Building Bazley's bound for ¹A₁, ³B₂ and ¹B₂ in Li₂He⁶⁺ (isosceles triangle with apex angle 120°, R = 1 bohr)

Two electrons move in the continuum around fixed nuclei: Li(1) and Li(2) are each a distance R from He, at an angle of 120°, where R = 1. In atomic units Ĥ = h₁ + h₂ + 1/r₁₂, with h = −∇²/2 − 3/r_Li(1) − 2/r_He − 3/r_Li(2). Energies omit the nuclear repulsion, 2·6/1 + 9/1.732 ≈ 17.196. The point group is C2v, with Li(1) at (0, 0.87, −0.13), He at (0, 0, 0.38) and Li(2) at (0, −0.87, −0.13). In each of the sectors ¹A₁ (totally symmetric), ³B₂ (transforming like y) and ¹B₂, the levels are E₀ ≤ E₁ ≤ …, with each multiplet counted once. Which configurations carry the lower bound on E₀?

Bounds are rounded outwards (lower ones down, upper ones up). Gaps and percentages come from the printed numbers.

The states of h below −2.29 are counted by the eigenvalues above 1 of its Birman–Schwinger kernel. Expanding that in 1518 Sturmians, with a bound on the rest, shows that eigenvalue number 16 is at most 0.974, so there are only 15: 7×a₁ + 4×b₂ + 3×b₁ + a₂. Gaussian orbitals |i⟩ approximate those, and 5×a₁ + 3×b₁ + 3×b₂ + a₂ more, marked °, allow for correlation. Bounds on their residuals prove h ≥ Σ eᵢ|i⟩⟨i| − 2.29(1 − P), where P projects on all 27. These are the main ones used below, with their radius about the centre of charge, their mean inverse distance from each kind of centre (which shows where they sit) and their e:

orbital | √⟨r²⟩ | ⟨1/r_Li(1)⟩ | ⟨1/r_He⟩ | e
1a₁ | 0.834 | 1.55 | 1.58 | −8.934
1b₂ | 0.989 | 1.89 | 1.03 | −8.066
2a₁ | 0.951 | 1.31 | 2.00 | −6.095
3a₁ | 1.2 | 0.95 | 0.94 | −4.493
4a₁ | 1.7 | 0.71 | 0.76 | −3.691
2b₂ | 1.5 | 0.83 | 0.86 | −3.568
3b₂ | 2.0 | 0.72 | 0.60 | −3.201
9a₁° | 1.6 | 1.06 | 1.09 | −1.804
6b₂° | 1.8 | 1.12 | 0.84 | −1.342
12a₁° | 1.8 | 1.31 | 1.12 | −0.684

Without repulsion a configuration has its bare energy, the sum of its e. A state with an electron outside P is only known to lie above −8.934 − 2.29 = −11.224, a ceiling on every bound from these orbitals. Bazley's projection restores part of the repulsion: by Cauchy–Schwarz, 1/r₁₂ is at least the operator that is (Q r₁₂ Q)⁻¹ on a set Q of configurations and 0 elsewhere, so that replacement lowers every level. A bound is set either by an eigenvalue of the matrix inside Q or by something left outside. Q starts from the lowest configuration. Each later step adds the lowest one outside if that holds the bound down, and otherwise the one that gains most at that step. The first few give a certificate: with their bare energies D on a diagonal and a rounded matrix M ≥ Q r₁₂ Q, completing squares in D + M⁻¹ − x leaves as many negative ones as there are eigenvalues below x. That is done with the exact M⁻¹ and shown rounded, without terms under 0.0005, and rounding M and x can leave it a little below the table's row for the same configurations. The conclusions use each table's last row, and not these short certificates.

¹A₁ has 12·13/2 (a₁⊗a₁) + 7·8/2 (b₂⊗b₂) + 6·7/2 (b₁⊗b₁) + 2·3/2 (a₂⊗a₂) = 130 configurations. From above, 256 correlated Gaussians give −16.7544, which leaves 1.1136 to recover from bare (1a₁)².

added to Q | its bare energy | bound set by | E₀ ≥ | recovered
(1a₁)² | −8.934 − 8.934 = −17.868 | Q's matrix | −16.931 | 84.1%
(1b₂)² | −8.066 − 8.066 = −16.132 | Q's matrix | −16.880 | 88.7%
1a₁ 4a₁ | −8.934 − 3.691 = −12.625 | Q's matrix | −16.865 | 90.1%
1a₁ 9a₁° | −8.934 − 1.804 = −10.738 | Q's matrix | −16.851 | 91.3%
(2a₁)² | −6.095 − 6.095 = −12.190 | Q's matrix | −16.841 | 92.2%
1a₁ 2a₁ | −8.934 − 6.095 = −15.029 | Q's matrix | −16.833 | 92.9%
1a₁ 3a₁ | −8.934 − 4.493 = −13.427 | Q's matrix | −16.830 | 93.2%
all 130 |  | Q's matrix | −16.793 | 96.5%

For the first three, with x = −16.866:

rows of M | rows of M⁻¹, to four decimals | diagonal of D + M⁻¹ − x
1.067  −0.376  −0.175 | 1.0711  0.3300  0.1073 | 0.0691
−0.376  1.222  −0.005 | 0.3300  0.9200  0.0354 | 1.6540
−0.175  −0.005  1.762 | 0.1073  0.0354  0.5783 | 4.8193

The quadratic form is about 4.819(v₃ + 0.022v₁ + 0.007v₂)² + 1.654(v₂ + 0.199v₁)² + 0.0012v₁². Outside Q nothing is below 1a₁ 2a₁ at −15.029, so E₀ ≥ −16.866, against the table's −16.865.

³B₂ has 12·7 (a₁⊗b₂) + 6·2 (b₁⊗a₂) = 96 configurations. From above, 256 correlated Gaussians give −16.2869, which leaves 0.7131 to recover from bare 1a₁ 1b₂.

added to Q | its bare energy | bound set by | E₀ ≥ | recovered
1a₁ 1b₂ | −8.934 − 8.066 = −17.000 | Q's matrix | −16.352 | 90.9%
1b₂ 2a₁ | −8.066 − 6.095 = −14.161 | Q's matrix | −16.332 | 93.7%
1b₂ 3a₁ | −8.066 − 4.493 = −12.559 | Q's matrix | −16.322 | 95.1%
1a₁ 3b₂ | −8.934 − 3.201 = −12.135 | Q's matrix | −16.318 | 95.6%
1a₁ 6b₂° | −8.934 − 1.342 = −10.276 | Q's matrix | −16.314 | 96.2%
1b₂ 4a₁ | −8.066 − 3.691 = −11.757 | Q's matrix | −16.312 | 96.5%
1b₂ 9a₁° | −8.066 − 1.804 = −9.870 | Q's matrix | −16.311 | 96.6%
all 96 |  | Q's matrix | −16.298 | 98.4%

For the first three, with x = −16.323:

rows of M | rows of M⁻¹, to four decimals | diagonal of D + M⁻¹ − x
1.542  −0.294  −0.202 | 0.6863  0.1371  0.0888 | 0.0093
−0.294  1.440  0.049 | 0.1371  0.7226  −0.0052 | 2.8846
−0.202  0.049  1.486 | 0.0888  −0.0052  0.6852 | 4.4492

The quadratic form is about 4.449(v₃ + 0.020v₁ − 0.001v₂)² + 2.885(v₂ + 0.048v₁)² + 0.0010v₁². Outside Q nothing is below 1a₁ 2b₂ at −12.502, so E₀ ≥ −16.323, against the table's −16.322.

¹B₂ has 12·7 (a₁⊗b₂) + 6·2 (b₁⊗a₂) = 96 configurations. From above, 256 correlated Gaussians give −15.4276, which leaves 1.5724 to recover from bare 1a₁ 1b₂.

added to Q | its bare energy | bound set by | E₀ ≥ | recovered
1a₁ 1b₂ | −8.934 − 8.066 = −17.000 | Q's matrix | −15.733 | 80.6%
1b₂ 2a₁ | −8.066 − 6.095 = −14.161 | Q's matrix | −15.691 | 83.2%
1a₁ 3b₂ | −8.934 − 3.201 = −12.135 | Q's matrix | −15.673 | 84.4%
1a₁ 6b₂° | −8.934 − 1.342 = −10.276 | Q's matrix | −15.653 | 85.7%
1b₂ 4a₁ | −8.066 − 3.691 = −11.757 | Q's matrix | −15.633 | 86.9%
1b₂ 9a₁° | −8.066 − 1.804 = −9.870 | Q's matrix | −15.615 | 88.1%
1b₂ 12a₁° | −8.066 − 0.684 = −8.750 | Q's matrix | −15.608 | 88.5%
all 96 |  | Q's matrix | −15.533 | 93.3%

For the first three, with x = −15.675:

rows of M | rows of M⁻¹, to four decimals | diagonal of D + M⁻¹ − x
0.790  −0.209  −0.171 | 1.3536  0.2498  0.1001 | 0.0286
−0.209  1.085  0.119 | 0.2498  0.9737  −0.0363 | 2.4877
−0.171  0.119  2.016 | 0.1001  −0.0363  0.5067 | 4.0467

The quadratic form is about 4.047(v₃ + 0.025v₁ − 0.009v₂)² + 2.487(v₂ + 0.101v₁)² + 0.0008v₁². Outside Q nothing is below 1b₂ 3a₁ at −12.559, so E₀ ≥ −15.675, against the table's −15.673.

Taking out of the full Q every configuration with an orbital of one symmetry lowers the bounds by:

orbitals | ¹A₁ | ³B₂ | ¹B₂
a₁ | 1.075 (to bare (1a₁)²) | 0.702 (to bare 1a₁ 1b₂) | 1.467 (to bare 1a₁ 1b₂)
b₂ | 0.060 | 0.702 (to bare 1a₁ 1b₂) | 1.467 (to bare 1a₁ 1b₂)
b₁ | 0.009 | 0.001 | 0.016
a₂ | 0.001 | 0.001 | 0.016

The full bounds took 14 s. In the vector that attains each (uncertified), the slack comes from the projected repulsion and from replacing h by e. Those two parts reach from the unrounded bound up to that vector's own true energy, and so need not add up to the gap to the Gaussians' upper bound. That gap is also given relative to the ionization energy (the ion's ground energy, from a separate trial function, less this level's upper bound: −8.931 + 16.754 = 7.823 for ¹A₁, −8.931 + 16.286 = 7.355 for ³B₂, −8.931 + 15.427 = 6.496 for ¹B₂).

sector | leading weights | true − projected repulsion | ⟨h₁ + h₂⟩ − bare | gap
¹A₁ | (1a₁)² 0.945, (1b₂)² 0.049, 1a₁ 2a₁ 0.0022 | 1.0019 − 0.9661 = 0.0358 | 0.0075 | 0.0386 (0.49%)
³B₂ | 1a₁ 1b₂ 0.996, 1b₂ 2a₁ 0.0029, 1b₂ 3a₁ 0.00050 | 0.6931 − 0.6892 = 0.0039 | 0.0067 | 0.0111 (0.15%)
¹B₂ | 1a₁ 1b₂ 0.976, 1b₂ 2a₁ 0.016, 1a₁ 3b₂ 0.0022 | 1.4893 − 1.3802 = 0.1091 | 0.0105 | 0.1054 (1.6%)